Sharing out the kinetic energy in LiH₁₂¹⁴⁺ as a centred cuboctahedron

Nucleus 1 (charge 3) is at the origin; nuclei 2–13 (charge 1) are 1.2 from the origin along the permutations of (±1,±1,0). They are held fixed. An electron in ℝ³, at distances r₁, …, r₁₃ from them, has H = −½Δ − 3/r₁ − 1/r₂ − … − 1/r₁₃ in atomic units. How well do fragments of fewer than 13 nuclei bound its ground energy E from below?

Bounds are rounded outwards (lower ones down, upper ones up). Gaps, and the percentages of them closed, come from the printed bounds.

The point group Oh makes the sites within {2–13} equivalent. The distances are
site | to 1 | to 2–13
1 | – | 1.2 (×12)
2 | 1.2 | 1.2 (×4), 1.70 (×2), 2.08 (×4), 2.4

If H is an average of Hamiltonians with charges on fewer sites, E is at least the average of their ground energies, since H's ground state is a trial state for each of these fragments. If each fragment's weight is shared among its images under Oh, it's enough to match the total charges 3 on {1} and 12 on {2–13}. Single atoms do best with charge 15 each and the weights 1/5 and 4/5, which gives E ≥ −112.5. For more sites, a search with linear programs picks weights, and charges in steps of 1. Beyond pairs it skips some sets of sites, favouring the most spread out. Pairs are certified in spheroidal coordinates, larger fragments by Birman–Schwinger.

With nearest-neighbour pairs:
−½Δ − 7/r₁ − 7/r₂ (sites 1.2 apart) ≥ −30.43, weight 3/7
−½Δ − 7/r₂ − 7/r₃ (sites 1.2 apart) ≥ −30.43, weight 1/14
−½Δ − 8/r₂ − 8/r₃ ≥ −38.72, weight 1/2
The charges add up: (3/7)(7) = 3 on {1}; (3/7)(7) + (1/14)(14) + (1/2)(16) = 12 on {2–13}. So E ≥ −(3/7)(30.43) − (1/14)(30.43) − (1/2)(38.72) ≥ −34.58.

With all pairs:
−½Δ − 8/r₁ − 8/r₂ (sites 1.2 apart) ≥ −38.72, weight 3/8
−½Δ − 7/r₂ − 7/r₁₃ (sites 2.4 apart) ≥ −27.42, weight 1/2
−½Δ − 8/r₂ − 8/r₁₃ ≥ −35.34, weight 1/8
The charges add up: (3/8)(8) = 3 on {1}; (3/8)(8) + (1/2)(14) + (1/8)(16) = 12 on {2–13}. So E ≥ −(3/8)(38.72) − (1/2)(27.42) − (1/8)(35.34) ≥ −32.65.

With triples:
−½Δ − 5/r₁ − 5/r₂ − 5/r₁₃ (sites 1.2, 1.2, 2.4 apart) ≥ −20.95, weight 3/5
−½Δ − 5/r₂ − 5/r₈ − 5/r₁₂ (sites 2.08, 2.08, 2.08 apart) ≥ −17.55, weight 2/5
The charges add up: (3/5)(5) = 3 on {1}; (3/5)(10) + (2/5)(15) = 12 on {2–13}. So E ≥ −(3/5)(20.95) − (2/5)(17.55) ≥ −19.59.

With quadruples:
−½Δ − 3/r₁ − 4/r₂ − 4/r₈ − 4/r₁₂ (sites 1.2, 1.2, 1.2, 2.08, 2.08, 2.08 apart) ≥ −15.16, weight 1
Its images average to H, so E ≥ −15.16.

All 13 nuclei together, with 20 Sturmian shells each, give −14.489 ≤ E ≤ −14.466 in 2.5 s. Gaps are measured from −14.466.
fragments | site sets tried | lower | gap/(−E) | previous gap closed | added time
atoms | 2 | −112.5 | 678% | – | –
nearest-neighbour pairs | 2 | −34.58 | 139% | 79% | 80 ms
all pairs | 5 | −32.65 | 126% | 10% | 0.2 s
triples | 7 | −19.59 | 35% | 72% | 4.6 s
quadruples | 7 | −15.16 | 4.8% | 86% | 8.4 s

By weight, the chosen pairs are 1.95 apart, against 1.64 over all 78 pairs. Searching again without one pair and its equivalents takes −32.65 to −43.01 for {1,2} and −32.95 for {2,13}. The pair bound lets each fragment choose its own state, with these uncertified moments:
state | ⟨−½Δ⟩ | ⟨1/r⟩ at 1 | ⟨1/r⟩ at 2–13
{1,2}, charges 8, 8 | 31.7 | 4.40 | 4.40
{2,13}, charges 7, 7 | 24.5 | – | 3.71
{2,13}, charges 8, 8 | 32.0 | – | 4.21
all 13 | 4.6 | 3.04 | 0.833
On average they pay 28.1 of kinetic energy for 60.8 of attraction, where the real state pays 4.6 for 19.1.

The nuclei repel by at least 71.11, so the −34.58 from nearest-neighbour pairs, unlike the atoms' bound, puts this geometry above −4.5, the energy of Li²⁺ and 12 distant bare nuclei.